A particle in a polyiamond of 46 triangles

·· ·· ·· ▲A ▼B ▲C ·· ·· ·· ▲D ·· ··
·· ·· ▲E ▼F ▲G ▼H ▲I ▼J ▲K ▼L ▲M ▼N
·· ·· ▼O ▲P ▼Q ▲R ▼S ▲T ▼U ▲V ▼W ▲X
▲Y ▼Z ▲a ▼b ▲c ▼d ▲e ▼f ▲g ▼h ▲i ··
·· ·· ▼j ▲k ▼l ▲m ▼n ▲o ▼p ▲q ▼r ··
·· ·· ·· ▼s ·· ·· ·· ▼t ·· ·· ·· ··

These equilateral triangles of side 1 are joined along their common edges. Bound the lowest eigenvalue λ₁ of the continuum −∇² with hard walls. How much must be known about the higher levels?

Bounds are rounded outwards (lower ones down, upper ones up), and the tabulated levels μ are rounded down and Ritz values up. Gaps come from the printed bounds.

The area is 23√3/2, so Faber–Krahn gives λ₁ ≥ 0.9121. Along the three lattice directions, chord lengths ℓ are at most (6, 5, 5) in d, e, f and g; (5, 5, 5) in I, R, S, T, n, o and p; (6, 5, 4) in c and h. Each chord costs at least π²/ℓ², |∇ψ|² is 2/3 of the three squared derivatives' sum, and no triangle, listed or not, has a smaller Σ1/ℓ² than the first, so λ₁ ≥ (2π²/3)(1/36 + 1/25 + 1/25) ≥ 0.7091.

Crouzeix–Raviart functions are linear on each triangle and match only at edge midpoints. Their lowest level μ obeys μu = 16u − 4s, where s sums u over the other edges of an edge's two triangles. By Collatz–Wielandt, the largest s/u for any positive u on the 57 inner edges bounds μ from below:

edge | u | s | s/u ≤
AB | 8 | 19 + 11 = 30 | 3.750
AF | 19 | 8 + 21 + 42 = 71 | 3.737
BC | 11 | 8 + 31 = 39 | 3.546
CH | 31 | 11 + 51 + 54 = 116 | 3.742
DL | 18 | 39 + 27 = 66 | 3.667
EF | 21 | 19 + 16 + 42 = 77 | 3.667
EO | 16 | 21 + 37 = 58 | 3.625
FG | 42 | 19 + 21 + 51 + 64 = 155 | 3.691
GH | 51 | 31 + 42 + 64 + 54 = 191 | 3.746
GQ | 64 | 42 + 51 + 64 + 83 = 240 | 3.750
HI | 54 | 31 + 51 + 45 + 75 = 202 | 3.741
IJ | 45 | 54 + 75 + 39 = 168 | 3.734
IS | 75 | 54 + 45 + 91 + 91 = 281 | 3.747
JK | 39 | 45 + 39 + 61 = 145 | 3.718
KL | 39 | 18 + 39 + 61 + 27 = 145 | 3.718
KU | 61 | 39 + 39 + 83 + 66 = 227 | 3.722
LM | 27 | 18 + 39 + 15 + 29 = 101 | 3.741
MN | 15 | 27 + 29 = 56 | 3.734
MW | 29 | 27 + 15 + 46 + 20 = 108 | 3.725
OP | 37 | 16 + 64 + 56 = 136 | 3.676
PQ | 64 | 64 + 37 + 56 + 83 = 240 | 3.750
Pb | 56 | 37 + 64 + 43 + 64 = 208 | 3.715
QR | 83 | 64 + 64 + 91 + 92 = 311 | 3.747
RS | 91 | 75 + 83 + 92 + 91 = 341 | 3.748
Rd | 92 | 83 + 91 + 81 + 89 = 344 | 3.740
ST | 91 | 75 + 91 + 83 + 92 = 341 | 3.748
TU | 83 | 61 + 91 + 92 + 66 = 310 | 3.735
Tf | 92 | 91 + 83 + 89 + 81 = 344 | 3.740
UV | 66 | 61 + 83 + 46 + 56 = 246 | 3.728
VW | 46 | 29 + 66 + 56 + 20 = 171 | 3.718
Vh | 56 | 66 + 46 + 62 + 35 = 209 | 3.733
WX | 20 | 29 + 46 = 75 | 3.750
YZ | 6 | 19 | 3.167
Za | 19 | 6 + 43 + 22 = 71 | 3.737
ab | 43 | 56 + 19 + 22 + 64 = 161 | 3.745
aj | 22 | 19 + 43 + 20 = 82 | 3.728
bc | 64 | 56 + 43 + 81 + 58 = 238 | 3.719
cd | 81 | 92 + 64 + 58 + 89 = 303 | 3.741
cl | 58 | 64 + 81 + 35 + 36 = 216 | 3.725
de | 89 | 92 + 81 + 89 + 72 = 334 | 3.753
ef | 89 | 92 + 89 + 72 + 81 = 334 | 3.753
en | 72 | 89 + 89 + 42 + 49 = 269 | 3.737
fg | 81 | 92 + 89 + 62 + 59 = 302 | 3.729
gh | 62 | 56 + 81 + 59 + 35 = 231 | 3.726
gp | 59 | 81 + 62 + 44 + 31 = 218 | 3.695
hi | 35 | 56 + 62 + 13 = 131 | 3.743
ir | 13 | 35 + 12 = 47 | 3.616
jk | 20 | 22 + 35 + 15 = 72 | 3.600
kl | 35 | 58 + 20 + 15 + 36 = 129 | 3.686
ks | 15 | 20 + 35 = 55 | 3.667
lm | 36 | 58 + 35 + 42 = 135 | 3.750
mn | 42 | 72 + 36 + 49 = 157 | 3.739
no | 49 | 72 + 42 + 44 + 25 = 183 | 3.735
op | 44 | 59 + 49 + 25 + 31 = 164 | 3.728
ot | 25 | 49 + 44 = 93 | 3.720
pq | 31 | 59 + 44 + 12 = 115 | 3.710
qr | 12 | 13 + 31 = 44 | 3.667

So μ ≥ 16 − 4×334/89 = 88/89, from de and ef. Liu's bound 1/λ₁ ≤ 1/μ + (0.1893h)² allows for what such functions miss on triangles of side h. With h = 1 it gives λ₁ ≥ 0.9549. From above, take a continuous piecewise linear ψ with these values on the lattice with h = 1/2, where dots lie on the wall:

                 ·   ·   ·               ·
               ·   2   2   ·           ·   ·
             ·   3   5   5   ·   ·   ·   2   ·   ·   ·
           ·   4   8  10   9   8   7   5   3   1   ·
         ·   3   8  12  14  14  13  10   7   3   ·
           ·   6  12  16  18  17  15  11   6   2   ·
     ·   ·   ·   9  15  18  19  18  14   8   ·   ·   ·
   ·   0   2   6  11  15  17  17  15  11   5   ·
 ·   ·   ·   3   7  10  13  13  13  10   6   2   ·
           ·   3   5   6   7   8   7   5   2   ·
             ·   1   ·   ·   ·   3   ·   ·   ·
               ·   ·           ·   ·
                 ·               ·

With Σψ² = 6837 and Σψψ′ = 18921 over neighbouring pairs, λ₁ ≤ 32(20511 − 18921)/(20511 + 18921) ≤ 1.291. On finer meshes, the same two methods give:

h | edges | μ | lower | upper | gap/upper | time
1/2 | 252 | 1.149 | 1.137 | 1.277 | 11% | 10 ms
1/4 | 1056 | 1.1833 | 1.180 | 1.230 | 4.1% | 30 ms
1/8 | 4320 | 1.196 | 1.195 | 1.214 | 1.6% | 90 ms
1/16 | 17472 | 1.20114 | 1.2009 | 1.2079 | 0.58% | 1.3 s (also bounding λ₂ to λ₅)

The finest mesh also proves λ₂ ≥ ρ = 2.57. For a normalized trial state u of energy Λ < ρ and a field σ with div σ = −Λu, let η² = ∫|σ − ∇u|². Lehmann–Goerisch gives 1/λ₁ ≤ 1/Λ + ρη²/(Λ²(ρ − Λ)).

degree | triangles | η² | lower | upper Λ | gap/upper | time
2 | 184 | 0.013 | 1.189 | 1.214 | 2.1% | 20 ms
4 | 184 | 0.0030 | 1.2006 | 1.2063 | 0.47% | 40 ms
2 | 376, graded | 0.0018 | 1.2026 | 1.2060 | 0.28% | 30 ms
4 | 568, graded | 1.5×10⁻⁵ | 1.204366 | 1.204395 | 0.0024% | 0.1 s

Keep degree 4 without grading, whose lowest Ritz values are 1.2063, 2.593, 3.219 and 4.353. With n states, ρ must bound level n + 1 and exceed the n-th of these.

n | source of ρ | ρ | λ₁ ≥ | gap/1.2063
1 | two equal discs (Krahn–Szegő) | 1.82 | 1.1973 | 0.75%
1 | h = 1/2 | 2.39 | 1.2002 | 0.51%
1 | h = 1/4 | 2.51 | 1.2004 | 0.49%
1 | h = 1/16 | 2.57 | 1.2006 | 0.47%
2 | h = 1/16 | 3.20 | 1.2014 | 0.41%
4 | h = 1/16 | 4.96 | 1.2022 | 0.34%